Three electrons in a double well, in one dimension

Three electrons (ħ = m = 1) move in the continuum on the whole line, in the potential v(x) = −4 exp(−(x + 1.25)²) − 4.5 exp(−(x − 1.25)²). They have the softened Coulomb repulsion w(r) = 0.5/√(r² + 0.25). E is the lowest doublet, and E′ the lowest quartet.

Bounds, including those on v, orbital energies and Onsager's cost, are rounded outwards (lower ones down, upper ones up). Gaps and the percentage recovered come from the printed numbers.

Cutting the line at ±8 with Neumann conditions can only lower E, and v ≥ −0.001 outside. With one, two or three electrons out there, their repulsion dropped and the rest bounded as below, the energy is at least −5.961 − 0.001 = −5.962, −3.258 − 2 × 0.001 = −3.260 or −3 × 0.001 = −0.003. So a lower bound for |x| < 8 holds on the whole line, up to −5.962.

Inside the cuts, orbitals 1 to 7 have energies of at least −3.258, −2.819, −1.322, −0.577, 0.014, 0.041, 0.171. Dropping w gives E ≥ −2 × 3.258 − 2.819 = −9.335.

Onsager: w is positive definite, so the three electrons with countercharges 1 and 1.4 at −1.25 and 1.25 have energy ≥ 0, self-terms included. In place of their repulsion, v gains w(|x + 1.25|) + 1.4w(|x − 1.25|), at a cost of ½(3 + 1² + 1.4²)w(0) + 1.4w(2.5) ≤ 3.255. The new levels inside the cuts give E ≥ −2 × 1.980 − 1.715 − 3.255 = −8.930, recovering 36% of w's effect (about 1.14).

A preliminary trial state gives E ≤ −8.18. Bazley's inequality w ≥ P[P(w + c)⁻¹P]⁻¹P − c holds for any projection P and shift c > 0. If P keeps the orbital products with energy under the cutoff −8.18 + 3c, all others stay at or above −8.18, and a finite matrix gives the bound. Projected singly, the pairs in the orbitals (1,1,2), even or odd under exchange, would trade means for harmonic means:
pair | number | ⟨w⟩ | 1/⟨1/(w + 0.1)⟩ − 0.1
(1,1) even | 1 | 0.669 | 0.568
(1,2) odd | 1.5 | 0.271 − 0.047 ≈ 0.224 | 0.208
(1,2) even | 0.5 | 0.271 + 0.047 ≈ 0.318 | 0.247
First order is about −9.335 + 0.669 + 1.5 × 0.224 + 0.5 × 0.318 ≈ −8.171. The cutoff −7.88 keeps two doublets and gives −8.271. The best trial state's main configurations in the first eight orbitals have these uncertified weights.
orbitals | energy | in that matrix's lowest state | in the best trial state (hard-wall orbitals)
(1,1,2) | −2 × 3.258 − 2.819 = −9.335 | 0.9996 | 0.9923
(1,1,3) | −2 × 3.258 − 1.322 = −7.838 | left out | 0.0032
(1,2,3) | −3.258 − 2.819 − 1.322 = −7.399 | left out | 0.0009
(1,1,4) | −2 × 3.258 − 0.577 = −7.093 | left out | 0.0009
(1,2,4) | −3.258 − 2.819 − 0.577 = −6.654 | left out | 0.0007
(2,3,3) | −2.819 − 2 × 1.322 = −5.463 | left out | 0.0005
(1,2,7) | −3.258 − 2.819 + 0.171 = −5.906 | left out | 0.0002
all others | – | 0.0004 | 0.0013

Rayleigh–Ritz with walls at ±8 gives upper bounds, and gaps are relative to w's effect, 1.14.
c | cutoff | Neumann states | lower | upper | gap | time
0.1 | −7.88 | 2 | −8.271 | −8.171 | 8.8% | 20 ms
0.3 | −7.28 | 5 | −8.236 | −8.178 | 5.1% | 20 ms
0.7 | −6.08 | 14 | −8.215 | −8.183 | 2.8% | 20 ms
1 | −5.18 | 35 | −8.204 | −8.187 | 1.5% | 30 ms
2 | −2.18 | 185 | −8.1940 | −8.1897 | 0.38% | 50 ms
3 | 0.82 | 591 | −8.1920 | −8.1904 | 0.14% | 0.16 s
So −8.1920 ≤ E ≤ −8.1904. The trial state has ⟨Σw⟩ ≈ 1.13 and largest natural occupations 1.998, 1.000, 0.002, under 0.001, with 1.06 and 1.94 electrons nearest to x = −1.25 and 1.25.

The same method encloses the other state.
state | bound without w (inside the cuts) | main orbitals and weight | lower | upper | minus E
lowest quartet | −7.399 | (1,2,3), 99% | −6.51123 | −6.51102 | [1.67917, 1.68098]

Other repulsions give:
w | E | E′ − E
0.05/√(r² + 0.25) | [−9.21819, −9.21815] | [1.90988, 1.90994]
0.125/√(r² + 0.25) | [−9.04490, −9.04473] | [1.87086, 1.87112]
0.25/√(r² + 0.25) | [−8.75816, −8.75762] | [1.80627, 1.80712]
0.75/√(r² + 0.25) | [−7.6350, −7.6323] | [1.5528, 1.5571]